The local spin of N in NO⁺ from energy bounds alone

NO⁺ has a bond of 1.06 Å, with z pointing from N to O. Ĥ is the Coulomb Hamiltonian of 10 electrons (4 more are frozen) in 8 orbitals: 3σ² 4σ² 1π⁴ 5σ² of Hartree–Fock (RHF) in cc-pVTZ, and the 3 virtual combinations closest to the STO-3G space. Its rounded integrals define a finite-basis problem, not the continuum one. Energies are in mEh, with totals counted from E(RHF) = −128.966 Eh. The Fock levels are 3σ −2157 (58% on O), 4σ −1349 (74% on O), 1π −1152 (63% on O), 5σ −1140 (77% on N), 2π −232 (63% on N) and 6σ 595 (56% on N). Percentages are uncertified weights of orbitals on atoms and, below, of vectors in excitations i → a of the RHF determinant (only the largest are listed).

ψ is the lowest of 328 ¹A₁ states (in C₂v), and A is the local spin of N, S² of the electrons in its valence atomic orbitals. Operators are projected on these states. Atomic orbitals are the valence STO-3G functions, projected on the active orbitals and Löwdin-orthogonalized. Enclose ⟨A⟩ in ψ from the concavity of the lowest energy of Ĥ + λA, using a sharp floor under the second level and these trial states, found anew at each λ in fixed orbitals: configuration interaction truncated by excitation rank. Bounds are rounded outwards. Widths are taken from the printed bounds; other table entries, intermediate steps and diagnostics use unrounded values.

As exceptions, the worked example's bounds on ⟨A⟩, its δ, each λ* and ratios quoted in the text come from the printed numbers. The Ritz bound U is rounded up, and Temple's L down.

The RHF value is 1.07. A's spectrum lies between A₋ = 0 and A₊ = 3.75. With ψ as a trial state, the lowest ¹A₁ level of Ĥ + λ(A − 1.1) obeys E₀(λ) ≤ E₀(0) + λ(⟨A⟩ − 1.1). So ⟨A⟩ is enclosed by a Ritz bound U ≥ E₀(0) and Temple's L = E − σ²/(β − E) ≤ E₀(±λ), where E and σ are a trial state's mean energy and spread. β is the second level (at λ = 0, 93% 1π → 2π) rounded down, and is proved by an untimed Cholesky factorization after lifting the lowest state. λ is in mEh.

CISDT (127 functions) has U = −146.6. At λ = 200, L = −133.33 − 147.35²/(239 + 133.33) ≈ −191.7, so ⟨A⟩ ≥ 1.1 + (−191.7 + 146.6)/200 ≈ 0.8. At λ = −200, L = −229.24 − 270.64²/(341 + 229.24) ≈ −357.7, so ⟨A⟩ ≤ 1.1 + (−146.6 + 357.7)/200 ≈ 2.2.
λ | E | σ | β | L | ⟨A⟩
−1000 | −1108.9 | 1060 | −782 | −4520.5 | ≤ 5.5
−500 | −484.0 | 529 | 152 | −923.3 | ≤ 2.7
−200 | −229.2 | 271 | 341 | −357.7 | ≤ 2.2
−100 | −178.5 | 216 | 327 | −270.7 | ≤ 2.4
−50 | −160.2 | 196 | 317 | −240.7 | ≤ 3.0
0 | −146.7 | 180 | 305 | −218.7 | –
50 | −137.5 | 168 | 291 | −203.8 | ≥ −0.1
100 | −132.5 | 159 | 275 | −194.9 | ≥ 0.6
200 | −133.3 | 147 | 239 | −191.7 | ≥ 0.8
500 | −198.8 | 157 | 96 | −282.9 | ≥ 0.8
1000 | −414.5 | 333 | −215 | −969.1 | ≥ 0.2

Summed over excited states, the uncertified curvature −E₀″(0) is χ = 2×0.437²/725 (65% 1π → 2π) + 2×0.602²/828 (78% 1π² → 2π²) + 2×0.232²/1377 (46% 1π² → 2π²) + 2×0.232²/2647 (17% 3σ 1π → 2π 6σ) + … ≈ 0.00199. If the uncertainty δ = U − L(0) = 72.1 and χ stayed constant, ±λ would give a width of 2δ/λ + χλ, which is least, 1.1, at λ* = √(144.2/0.00199) ≈ 270. Of the actual 1.4, rounding aside, about 62% comes from the errors of L, 31% from curvature and the rest from the error of U. Upper bounds E cannot replace L: doing so at λ = ±20 would claim [1.3089, 1.3443], and miss the true 1.3541.

For each trial space, trying round λ in a range set by λ*, the excitation gap and A's spread, and with the width in units of 0.286, the distance from RHF's 1.068 to the uncertified true 1.354:
trial | dimension | ms each | δ | λ* | best λ tried | lower | upper | width
RHF | 1 | <0.1 | 1200 | 1100 | ±200 | A₋ | A₊ | 13
CISD | 44 | 0.5 | 110 | 330 | 500, −200 | 0.6 | 2.3 | 5.9
CISDT | 127 | 1 | 72 | 270 | ±200 | 0.8 | 2.2 | 4.9
CISDTQ | 251 | 3 | 6.4 | 80 | ±100 | 1.19 | 1.53 | 1.2
CISDTQ5 | 309 | 6 | 0.82 | 29 | ±20 | 1.29 | 1.42 | 0.45

From CISDT to CISDTQ5, δ shrinks 88-fold and the width 11-fold. The RHF value, 1.068, is first excluded by CISDTQ, and CISDTQ5 proves that correlation in this space raises ⟨A⟩ by 0.22 to 0.36.

Varying N–O, with new orbitals, CISDTQ5 gives:
N–O | RHF value | β − U | δ | λ | lower | upper
0.90 Å | 1.08 | 652 | 0.22 | ±20 | 1.265 | 1.313
1.06 Å | 1.07 | 460 | 0.82 | ±20 | 1.29 | 1.42
1.20 Å | 1.06 | 342 | 2.0 | ±50 | 1.32 | 1.56
1.40 Å | 1.02 | 226 | 4.7 | ±50 | 1.38 | 1.85
1.70 Å | 0.58 | 116 | 5.7 | ±50 | 1.54 | 2.27